Local energies of the spin-(½, 1) Ising chain with a field along x

Each cell n ∈ ℤ has spins aₙ and bₙ of lengths ½ and 1 (ħ = 1), and

H = Σₙ [aᶻₙbᶻₙ + bᶻₙaᶻₙ₊₁ − 0.75 (aˣₙ + bˣₙ)].

Bound the ground-state energy per cell, e, by Barta's inequality with Jastrow functions.

Bounds are rounded outwards (lower ones down, upper ones and ⟨H⟩ up), but a fraction's decimal after ≈ is rounded to the nearest. Gaps come from the printed bounds.

No off-diagonal element in the z basis is positive. The ground state is then nonnegative, so for any ψ > 0, e is an average of the local energy Hψ/ψ per cell over configurations, and at least its minimum. For spins of length s and z component m, put ψ = φ Π √binomial(2s, s + m). A step from m to m ± 1 then contributes s ∓ m in place of a square root. A pattern lists the sites in the order a₁, b₁, a₂, … and repeats. In patterns, +, 0 and − are m = 1, 0 and −1.

For φ = 1 the local energy is −0.125 on ↑+, −1.125 on ↑0, −2.125 on ↑−, −0.625 on ↑+↑0 and −1.625 on ↑0↑−, and a search of all patterns finds nothing lower than −2.125.

For φ = Πₙ u^((bᶻₙ)²), lowering aᶻₙ multiplies φ by 1; lowering bᶻₙ, by u^(−2bᶻₙ + 1) (with the values before the move).

pattern | local energy | at u = 9/5
↑+ | 0.625 − 0.75u⁻¹ | 0.2083
↑0 | −0.375 − 0.75u | −1.7250
↑− | −1.375 − 0.75u⁻¹ | −1.7917
↑+↑0 | 0.125 − 0.375(u⁻¹ + u) | −0.7583
↑0↑− | −0.875 − 0.375(u⁻¹ + u) | −1.7583

Each piece of the local energy depends on at most two consecutive spins, so a configuration is a path through overlapping words, and the lowest is a cycle. The table shows a few, including the lowest from a search of them all, the pattern ↑−, so e ≥ −43/24 ≈ −1.7917.

For φ = Πₙ u^(2 (aᶻₙbᶻₙ + bᶻₙaᶻₙ₊₁)) v^((bᶻₙ)²), lowering aᶻₙ multiplies φ by u^(−2bᶻₙ₋₁ − 2bᶻₙ); lowering bᶻₙ, by u^(−2aᶻₙ − 2aᶻₙ₊₁) v^(−2bᶻₙ + 1).

pattern | local energy | at u = 3/4, v = 6/5
↑+ | 1 − 0.375u⁻⁴ − 0.75u⁻²v⁻¹ | −1.2963
↑0 | −0.375 − 0.375(u⁻²v + u²v) | −1.4281
↑− | −1 − 0.75u²v⁻¹ − 0.375u⁴ | −1.4702
↑+↑0 | 0.5 − 0.375(u⁻²v⁻¹ + u⁻²) − 0.1875(u⁻²v + u²v) | −1.2488
↑0↑− | −0.5 − 0.1875(u⁻²v + u²v) − 0.375(u²v⁻¹ + u²) | −1.4133

With words of three spins, the search finds no cycle below the pattern ↑−, so e ≥ −3011/2048 ≈ −1.4702.

For φ = Πₙ u^(2 (aᶻₙbᶻₙ + bᶻₙaᶻₙ₊₁)) v^(2 aᶻₙaᶻₙ₊₁) w^((bᶻₙ)²) t^(bᶻₙbᶻₙ₊₁), lowering aᶻₙ multiplies φ by u^(−2bᶻₙ₋₁ − 2bᶻₙ) v^(−2aᶻₙ₋₁ − 2aᶻₙ₊₁); lowering bᶻₙ, by u^(−2aᶻₙ − 2aᶻₙ₊₁) w^(−2bᶻₙ + 1) t^(−bᶻₙ₋₁ − bᶻₙ₊₁).

pattern | local energy | at u = 10/13, v = 13/11, w = 7/6, t = 11/10
↑+ | 1 − 0.375u⁻⁴v⁻² − 0.75u⁻²w⁻¹t⁻² | −0.6647
↑0 | −0.375(u⁻²w + v⁻² + u²w) | −1.2667
↑− | −1 − 0.75u²w⁻¹t⁻² − 0.375u⁴v⁻² | −1.4084
↑+↑0 | 0.5 − 0.375(u⁻²v⁻² + u⁻²w⁻¹) − 0.1875(u⁻²wt⁻² + u²wt²) | −0.9591
↑0↑− | −0.5 − 0.1875(u⁻²wt² + u²wt⁻²) − 0.375(u²v⁻² + u²w⁻¹) | −1.4034
↑+↓0↓+ | −0.125(u⁻⁴v² + u⁻²wt² + u²wt⁻²) − 0.5w⁻¹t⁻¹ − 0.25u² | −1.4057

With words of five spins, the search finds no cycle below the pattern ↑−, so e ≥ −1.4084.

A matrix-product state of bond dimension 32 gives e ≤ −1.349. Each row below optimizes one factor for every product of z components of its type and of even degree. Distances count places in the order above. The factors printed above were simplified, so a row of the same type can do better. A gap is the distance to −1.349 as a fraction of |e| ≈ 1.349.

products | factors | e ≥ | gap | some lowest patterns | ⟨H⟩ in ψ | time
one site | 1 | −1.777 | 32% | ↓+, ↓0 | −0.999 | 0.01 s
pairs, distance ≤ 1 | 3 | −1.448 | 7.3% | ↓+, ↓0, ↓− | −1.312 | 0.01 s
pairs, distance ≤ 2 | 5 | −1.406 | 4.2% | ↓+, ↑0↑−, ↑+↓0↓+ | −1.324 | 0.02 s
pairs, distance ≤ 3 | 7 | −1.401 | 3.9% | ↓+, ↑+↓+, ↑0↑− | −1.324 | 0.03 s
pairs, distance ≤ 4 | 9 | −1.396 | 3.5% | ↓+, ↑+↓+, ↑0↑− | −1.326 | 0.09 s
pairs, distance ≤ 5 | 11 | −1.395 | 3.4% | ↓+, ↑+↓+, ↑0↑− | not computed | 0.4 s
degree ≤ 4, distance ≤ 2 | 9 | −1.383 | 2.5% | ↑0, ↑−, ↓+ | −1.331 | 0.04 s
degree ≤ 4, distance ≤ 3 | 19 | −1.372 | 1.7% | ↑+, ↑0, ↑− | −1.337 | 0.1 s

So local energies and that state give −1.372 ≤ e ≤ −1.349. The lower bound comes from the optimized factors of the row “degree ≤ 4, distance ≤ 3”, by a separate certificate that is not printed. For comparison, locally translation-invariant density matrices on five spins give e ≥ −1.362 (0.2 s), a gap of 0.013, which is 1.8 times narrower than the 0.023 of local energies. Altogether, with those density matrices, −1.362 ≤ e ≤ −1.349.